Flux 0 or π in the infinite-U Hubbard model on the diamond chain

Spin-½ electrons move on an infinite one-dimensional lattice with sites A, B and C in each cell, and the operators c are projected so that no site is doubly occupied. Each cell's bonds, with the far end's cell offset in brackets, are A–B, A–C, B–A(1), C–A(1). Coordination numbers are 4 for A, and 2 for B and C.

  H = −Σ_bonds t T_ij,

with T_ij = Σ_σ (c†_iσ c_jσ + h.c.) and n_i = n_i↑ + n_i↓. Here t = 1. In a second model t has the opposite sign on A–C, in every cell. Which has the lower ground-state energy per site e, at n = 1/6, 1/3, 1/2, 2/3 and 5/6 electrons per site?

Bounds are rounded outwards (lower ones down, upper ones up). Gaps come from the printed numbers.

Only the product of signs around a ring matters. The mean diagonal element of the k-th power of the matrix −t_ij sums closed walks of k steps. For k = 2 to 6 it is 8/3, 0, 16, 0 and 320/3 in the first model, and 8/3, 0, 32/3, 0 and 128/3 in the second, so rings of four sites tell them apart.

Lower bounds come from Anderson's argument. In a symmetry-averaged state equivalent terms have equal means, so one cell of H − μ Σ n_i has the same mean as any cluster operator h with the same total coefficient for each type of term. That mean is at least the lowest level of h over all particle numbers. The equivalent sites are B ~ C. In the second model the symmetries may change signs of c, so within a type a hopping on a reversed bond counts with a minus sign. The coefficients are optimized on the sites A0 B0 C0 A1 B1, and then on A0 B0 C0 A1 B1 C1 A2 B2 C2, there with T_ij and S_i·S_j allowed on further pairs (S_i the spin at i), in 5 s a point. Sites are named by position, so B1 is site B of cell 1. Upper bounds are from matrix-product states of bond dimension up to 56. The gap between the two is given relative to the energy that the upper bound gains over uncorrelated sites, filled at random. These have energy 0.

For the first model at n = 1/2, with sites numbered from 1 as listed, the coefficients on five sites, at μ = 0.13, round to
  h = −0.67(T_12 + T_13)/2 − 2.27(T_24 + T_34)/2 − 1.06 T_45 − 0.12 n_1 − 0.01 n_4 − 0.24(n_2 + n_3)/2 − 0.02 n_5.
With 0, 1, 2, … electrons the lowest levels are about 0.00, −2.02, −2.681, −2.679, −2.30, −0.39. The proved minimum gives e ≥ [−2.6811 + 0.13 × 1.5]/3 = −0.8287. A separate certificate, not shown, has less rounded coefficients, and its own minimum over all particle numbers gives −0.8284.

For the second, the coefficients on five sites, at μ = −0.24, round to
  h = −0.28 T_12 + 0.28 T_13 − 1.16 T_24 − 1.16 T_34 − 1.12 T_45 + 0.24 n_1 + 0.22 n_2 + 0.23 n_3 + 0.03 n_5.
The levels are about 0.00, −1.91, −2.072, −2.073, −1.38, 0.72. The proved minimum gives e ≥ [−2.0732 − 0.24 × 1.5]/3 ≥ −0.8111. A separate certificate with less rounded coefficients gives −0.8109.

The table's other lower bounds, including all those on 9 sites, come from separate certificates that are not shown. Unless stated otherwise, what follows uses the better lower bound in each row.
n | model | lower bound, 5 sites | lower bound, 9 sites | upper bound | gap
1/6 | first | −0.4715 | −0.4428 | −0.4295 | 3.1%
1/6 | second | −0.3334 | −0.3334 | −0.3333 | 0.030%
1/3 | first | −0.7582 | −0.6999 | −0.6756 | 3.6%
1/3 | second | −0.6667 | −0.6668 | −0.6666 | 0.015%
1/2 | first | −0.8284 | −0.7406 | −0.7214 | 2.7%
1/2 | second | −0.8109 | −0.7157 | −0.7050 | 1.5%
2/3 | first | −0.7359 | −0.6822 | −0.6735 | 1.3%
2/3 | second | −0.7477 | −0.6888 | −0.6824 | 0.94%
5/6 | first | −0.4715 | −0.4373 | −0.4244 | 3.0%
5/6 | second | −0.4554 | −0.4283 | −0.4158 | 3.0%

The second energy minus the first lies, at
  n = 1/6: between −0.3334 + 0.4295 = 0.0961 and −0.3333 + 0.4428 = 0.1095, so the first model is lower.
  n = 1/3: between −0.6667 + 0.6756 = 0.0089 and −0.6666 + 0.6999 = 0.0333, so the first model is lower.
  n = 1/2: between −0.7157 + 0.7214 = 0.0057 and −0.7050 + 0.7406 = 0.0356, so the first model is lower.
  n = 2/3: between −0.6888 + 0.6735 = −0.0153 and −0.6824 + 0.6822 = −0.0002, so the second model is lower.
  n = 5/6: between −0.4283 + 0.4244 = −0.0039 and −0.4158 + 0.4373 = 0.0215, so these bounds do not decide. The trial energies differ by 0.0086.
The 5-site bounds already decide n = 1/6 and 1/3. By continuity the two energies cross between n = 1/2 and 2/3.